Two proposed lower bounds for 8 electrons (6 up, 2 down) in a 2D trap

In the 2D continuum and in oscillator units, 8 electrons (6 up, 2 down) have H = Σ (pᵢ² + rᵢ²)/2 + Σ 6/rᵢⱼ, with 28 pairs. E is the lowest energy.
Test these claims.
(a) The oscillator shells give at least 17, and by convexity the classical potential energy is at least 252/48^(1/3), so E ≥ 17 + 252/48^(1/3).
(b) The ground state without repulsion, at 17, has a mean rᵢⱼ² of 32/7. By Jensen's inequality E ≥ 17 + 168/√(32/7).

Final and intermediate bounds are rounded outwards (lower ones down, upper ones up) unless marked otherwise, with their coefficients rounded in the safe direction. The gap comes from the printed bounds.

1. A determinant. Fill the unit oscillator's orbitals, labelled by right and left circular quanta: (0,0) (1,0) (0,1) (2,0) (1,1) (0,2) for spin up; (0,0) (1,0) for spin down. The pair distribution follows from the form factors ⟨a|e^(ik·r)|b⟩, quoted without e^(−x/2), where x = k²/2. Each mode contributes the Laguerre polynomial Lₙ(y) on the diagonal, and the squared modulus (m!/n!)y^(n−m)[Lₘ^(n−m)(y)]² between m < n quanta, with y = x/2.
The diagonal form factors sum to 8 − 9x/2 + x²/2, whose square is 64 − 72x + 113x²/4 − 9x³/2 + x⁴/4.
Exchange removes the sum of all squared moduli, 6 + 4x² − x³ + x⁴/4 (spin up) and 2 + x²/4 (spin down).
Halving the rest, Σ⟨e^(ik·rᵢⱼ)⟩ = (28 − 36x + 12x² − 7x³/4)e^(−x). By Fourier transformation, xʲe^(−x) adds to ⟨rˢ⟩ the Gaussian's value times (−s/2)(1 − s/2)…(j − 1 − s/2).
In Σ⟨1/rᵢⱼ⟩ the powers of x count as 1, 1/2, 3/4, 15/8 times √(π/2), which gives (28 − 18 + 9 − 105/32)·√(π/2) ≤ 19.701.
No particle can lose a quantum, so the centre of mass is in its ground state, and the relative motion has the oscillator energy 9 + 7 = 16, half of it kinetic.

2. The upper bound. Stretching only the relative coordinates by t gives ⟨H⟩ ≤ 1 + 8/t² + 8t² + 118.21/t. At t = 2, E ≤ 94.11.

3. A bound that holds. 1/r is convex in r², so 1/r ≥ 3/(2d) − r²/(2d³) for any d > 0, which leaves a solvable oscillator. The sum of rᵢⱼ² is the particle number times the sum of squared distances from the centre of mass, so only the relative modes soften, to a frequency Ω. Here Ω² = 1 − 48/d³ and the constant is 252/d. Filling shells, the relative modes give at least 16Ω. At and near the optimized d:
d = 3.77: Ω = √(1 − 48/3.77³) ≥ 0.3227 and E ≥ 1 + 16·0.3227 + 252/3.77 ≥ 73.00
d = 4.7: Ω = √(1 − 48/4.7³) ≥ 0.7332 and E ≥ 1 + 16·0.7332 + 252/4.7 ≥ 66.34

4. The claims.
(a) comes to about 86.34, which the bounds here don't decide. The argument fails. Both numbers use the whole trap.
(b) comes to 95.57 (rounded down), and is false: the trial state lies at least 1.46 below it. Jensen's inequality needs the mean rᵢⱼ² of the interacting state, which is free to expand.

Result: 73.00 ≤ E ≤ 94.11. The gap is 27.4% of the trial energy's rise above the free level, 94.11 − 17 = 77.11.